From DQ towards DQG, one inequality at a time: quartet CoO, (11e, 7o)

The bond length is set to 1.59 Å. H is the Coulomb Hamiltonian of 11 electrons in the 7 natural orbitals of a ⁴A₁ CASSCF/def2-SVP solution, with 12 inner orbitals (8 a₁, 2 b₁, 2 b₂) kept full. This finite model is defined by its integrals in double precision, and its lower bounds say nothing about the continuum.

Orbitals (C2v labels; main atomic weights):
1 (a₁): σ on Co; Co 3d 74%, Co 4s 25%
2 (a₁): Co 3dδ
3 (b₁), 4 (b₂): π; O 2p 51%, Co 3d 49%
5 (b₁), 6 (b₂): π*; Co 3d 51%, O 2p 48%
7 (a₂): Co 3dδ

The determinant Φ with occupations |2222111⟩ and unpaired spins up lies at −1455.7653 hartree. E is H's lowest quartet eigenvalue, in millihartree (mEh) from there, and −E will be called the correlation energy. Starting from the DQ lower bound, how much does each short violated inequality of type G buy?

Energy bounds are rounded outwards (lower ones down, upper ones up). The gaps and percentages that follow come from the printed numbers.

⟨H⟩ is linear in the one- and two-electron density matrices (the moments), so its minimum under conditions that every state obeys is a lower bound, here certified in interval arithmetic. The minimizing moments are called the optimum. With annihilators a, occupations n = a†a and their total N, ⟨B†B⟩ ≥ 0 for any linear combination B of monomials aa (D), a†a† (Q) or a†a (G). With S_z = S = 3/2, the sum rules are ⟨X(N↑ − 7)⟩ = ⟨X(N↓ − 4)⟩ = ⟨XS₊⟩ = 0 for X = 1 or a†a.

Full CI (8 ⁴A₁ functions) gives a state Ψ with the leading weights |2222111⟩ 0.7926, |2211221⟩ 0.1680, |2121212⟩ 0.0126, |2112122⟩ 0.0126, |1221212⟩ 0.0071, |1212122⟩ 0.0071 and occupations 1.986, 1.975, 1.812, 1.812, 1.188, 1.188, 1.039. Another quartet lies only about 3.4 mEh higher, so an optimum may resemble a mixture of states more than Ψ. Ψ proves E ≤ −98.91 and is numerically exact, so a lower bound's gap to that is its own slack. DQ gives E ≥ −134.1, a gap of 36% of the correlation energy, and DQG gives E ≥ −101.71 (2.8%, in 0.1 s). Each step below finds a few monomials that expose a violation in the last optimum, imposes the condition on all their combinations (a small block of its matrix), and minimizes again. Progress is given as a share of the way from DQ to DQG. Moments are uncertified, and those of the DQ optimum include the occupations 1.680, 1.748, 1.835, 1.835, 1.325, 1.325, 1.252.

Step 1. The optimum violates G on orbitals 1 [σ on Co] and 2 [Co 3dδ]. For B = a†₂↓a₁↓, B†B = n₁↓(1−n₂↓) = n₁↓ − n₁↓n₂↓ has the mean 0.025 in Ψ, but −0.159 in that optimum. Then E ≥ −133.6, up by 0.5, and 1.5% of the way.

Step 2. The optimum violates G on orbitals 3, 4 [π]. For B = a†₄↓a₃↓, B†B = n₃↓(1−n₄↓) = n₃↓ − n₃↓n₄↓ has the mean 0.020 in Ψ, but −0.075 in that optimum. Then E ≥ −132.9, up by 0.7, and 3.7% of the way.

Step 3. The optimum violates G on orbitals 5, 6 [π*]. For B = a†₅↓a₆↓, B†B = (1−n₅↓)n₆↓ = n₆↓ − n₅↓n₆↓ has the mean 0.020 in Ψ, but −0.072 in that optimum. Then E ≥ −132.4, up by 0.5, and 5.2% of the way.

Step 4. The optimum violates G on orbitals 3, 4 [π], 5, 6 [π*] and 7 [Co 3dδ]. Take B₁ = a†₆↓a₄↓, B₂ = n₇↓ and B₃ = a†₃↓a₅↓.
rounded mean of | Ψ | after step 3
B₁†B₁ = n₄↓(1−n₆↓) = n₄↓ − n₄↓n₆↓ | 0.793 | 0.655
B₂†B₂ = n₇↓ | 0.039 | 0.277
B₃†B₃ = (1−n₃↓)n₅↓ = n₅↓ − n₃↓n₅↓ | 0.168 | 0.156
B₁†B₂ = n₇↓a†₄↓a₆↓ | 0.000 | 0.149
B₁†B₃ = a†₄↓a₆↓a†₃↓a₅↓ = a†₃↓a†₄↓a₆↓a₅↓ | 0.365 | 0.347
B₂†B₃ = n₇↓a†₃↓a₅↓ | 0.000 | −0.120
For B = B₁ − B₂ − 2B₃, the last column gives ⟨B†B⟩ = 0.655 + 0.277 + 4×0.156 − 2×0.149 − 4×0.347 − 4×0.120 = −0.610, against 0.044 in Ψ. Then E ≥ −131.1, up by 1.3, and 9.3% of the way.

Step 5. The optimum violates G on orbitals 4 [π], 6 [π*] and 7 [Co 3dδ]. Take B₁ = a†₆↓a₇↓ and B₂ = a†₄↓a₇↓.
rounded mean of | Ψ | after step 4
B₁†B₁ = (1−n₆↓)n₇↓ = n₇↓ − n₆↓n₇↓ | 0.020 | 0.123
B₂†B₂ = (1−n₄↓)n₇↓ = n₇↓ − n₄↓n₇↓ | 0.020 | 0.061
B₁†B₂ = −n₇↓a†₄↓a₆↓ | 0.000 | −0.147
In the last column the cross term's size exceeds the Cauchy–Schwarz limit √(0.123×0.061) = 0.087. For B = B₁ + B₂, ⟨B†B⟩ = 0.123 + 0.061 − 2×0.147 = −0.110, against 0.040 in Ψ. Then E ≥ −131.1, with no visible gain.

Step 6. The optimum violates G on orbitals 1 [σ on Co] and 2 [Co 3dδ]. For B = a†₁↓a₂↓, B†B = (1−n₁↓)n₂↓ = n₂↓ − n₁↓n₂↓ has the mean 0.014 in Ψ, but −0.077 in that optimum. Then E ≥ −131.1, with no visible gain.

Step 7. The optimum violates G on orbitals 4 [π] and 5, 6 [π*]. Take B₁ = a†₄↓a₅↓ and B₂ = a†₆↓a₅↓.
rounded mean of | Ψ | after step 6
B₁†B₁ = (1−n₄↓)n₅↓ = n₅↓ − n₄↓n₅↓ | 0.188 | 0.163
B₂†B₂ = n₅↓(1−n₆↓) = n₅↓ − n₅↓n₆↓ | 0.020 | 0.017
B₁†B₂ = −n₅↓a†₆↓a₄↓ | 0.000 | 0.115
In the last column the cross term's size exceeds the Cauchy–Schwarz limit √(0.163×0.017) = 0.053. For B = B₁ − 2B₂, ⟨B†B⟩ = 0.163 + 4×0.017 − 4×0.115 = −0.229, against 0.268 in Ψ. Then E ≥ −130.9, up by 0.2, and 9.9% of the way.

Step 8. The optimum violates G on orbitals 3, 4 [π] and 5, 6 [π*]. Take B₁ = a†₆↓a₃↓, B₂ = a†₄↓a₅↓ and B₃ = a†₆↓a₅↓.
rounded mean of | Ψ | after step 7
B₁†B₁ = n₃↓(1−n₆↓) = n₃↓ − n₃↓n₆↓ | 0.812 | 0.665
B₂†B₂ = (1−n₄↓)n₅↓ = n₅↓ − n₄↓n₅↓ | 0.188 | 0.172
B₃†B₃ = n₅↓(1−n₆↓) = n₅↓ − n₅↓n₆↓ | 0.020 | 0.063
B₁†B₂ = a†₃↓a₆↓a†₄↓a₅↓ = −a†₃↓a†₄↓a₆↓a₅↓ | −0.365 | −0.324
B₁†B₃ = (1 − n₆↓)a†₃↓a₅↓ | 0.000 | 0.025
B₂†B₃ = −n₅↓a†₆↓a₄↓ | 0.000 | 0.104
For B = B₁ + 2B₂ − 2B₃, the last column gives ⟨B†B⟩ = 0.665 + 4×0.172 + 4×0.063 − 4×0.324 − 4×0.025 − 8×0.104 = −0.623, against 0.184 in Ψ. Then E ≥ −129.9, up by 1.0, and 13% of the way.

Step 9. The optimum violates G on orbitals 1 [σ on Co], 2 [Co 3dδ] and 5, 6 [π*]. Take B₁ = n₅↓, B₂ = n₆↓ and B₃ = a†₁↓a₂↓.
rounded mean of | Ψ | after step 8
B₁†B₁ = n₅↓ | 0.188 | 0.383
B₂†B₂ = n₆↓ | 0.188 | 0.353
B₃†B₃ = (1−n₁↓)n₂↓ = n₂↓ − n₁↓n₂↓ | 0.014 | 0.000
B₁†B₂ = n₅↓n₆↓ | 0.168 | 0.290
B₁†B₃ = n₅↓a†₁↓a₂↓ | −0.009 | 0.085
B₂†B₃ = n₆↓a†₁↓a₂↓ | 0.009 | −0.067
For B = B₁ − B₂ − 2B₃, the last column gives ⟨B†B⟩ = 0.383 + 0.353 + 4×0.000 − 2×0.290 − 4×0.085 − 4×0.067 = −0.452, against 0.168 in Ψ. Then E ≥ −129.7, up by 0.2, and 14% of the way.

Step 10. The optimum violates G on orbitals 3, 4 [π] and 5, 6 [π*]. Take B₁ = a†₅↓a₄↓, B₂ = a†₃↓a₆↓ and B₃ = a†₅↓a₆↓.
rounded mean of | Ψ | after step 9
B₁†B₁ = n₄↓(1−n₅↓) = n₄↓ − n₄↓n₅↓ | 0.812 | 0.616
B₂†B₂ = (1−n₃↓)n₆↓ = n₆↓ − n₃↓n₆↓ | 0.188 | 0.161
B₃†B₃ = (1−n₅↓)n₆↓ = n₆↓ − n₅↓n₆↓ | 0.020 | 0.059
B₁†B₂ = a†₄↓a₅↓a†₃↓a₆↓ = −a†₃↓a†₄↓a₆↓a₅↓ | −0.365 | −0.306
B₁†B₃ = (1 − n₅↓)a†₄↓a₆↓ | 0.000 | −0.014
B₂†B₃ = −n₆↓a†₅↓a₃↓ | 0.000 | −0.101
For B = B₁ + 2B₂ + 2B₃, the last column gives ⟨B†B⟩ = 0.616 + 4×0.161 + 4×0.059 − 4×0.306 − 4×0.014 − 8×0.101 = −0.592, against 0.184 in Ψ. Then E ≥ −129.0, up by 0.7, and 16% of the way.

Some later steps, taken in the same way:
step | type | the block's lowest eigenvalue | E ≥ | of the way | gap over −E
14 | G | −0.0021 | −127.7 | 20% | 29%

At step 10, withdrawing the block of step 1, 2, 3, 4, 5, 6, 7, 8, 9 or 10 would cost under 0.1, under 0.1, under 0.1, 0.2, under 0.1, under 0.1, under 0.1, 1.1, 0.3 or 0.7 mEh. After step 14 the search finds nothing more to add. After step 14, the whole matrix still has an eigenvalue of −0.30 in G.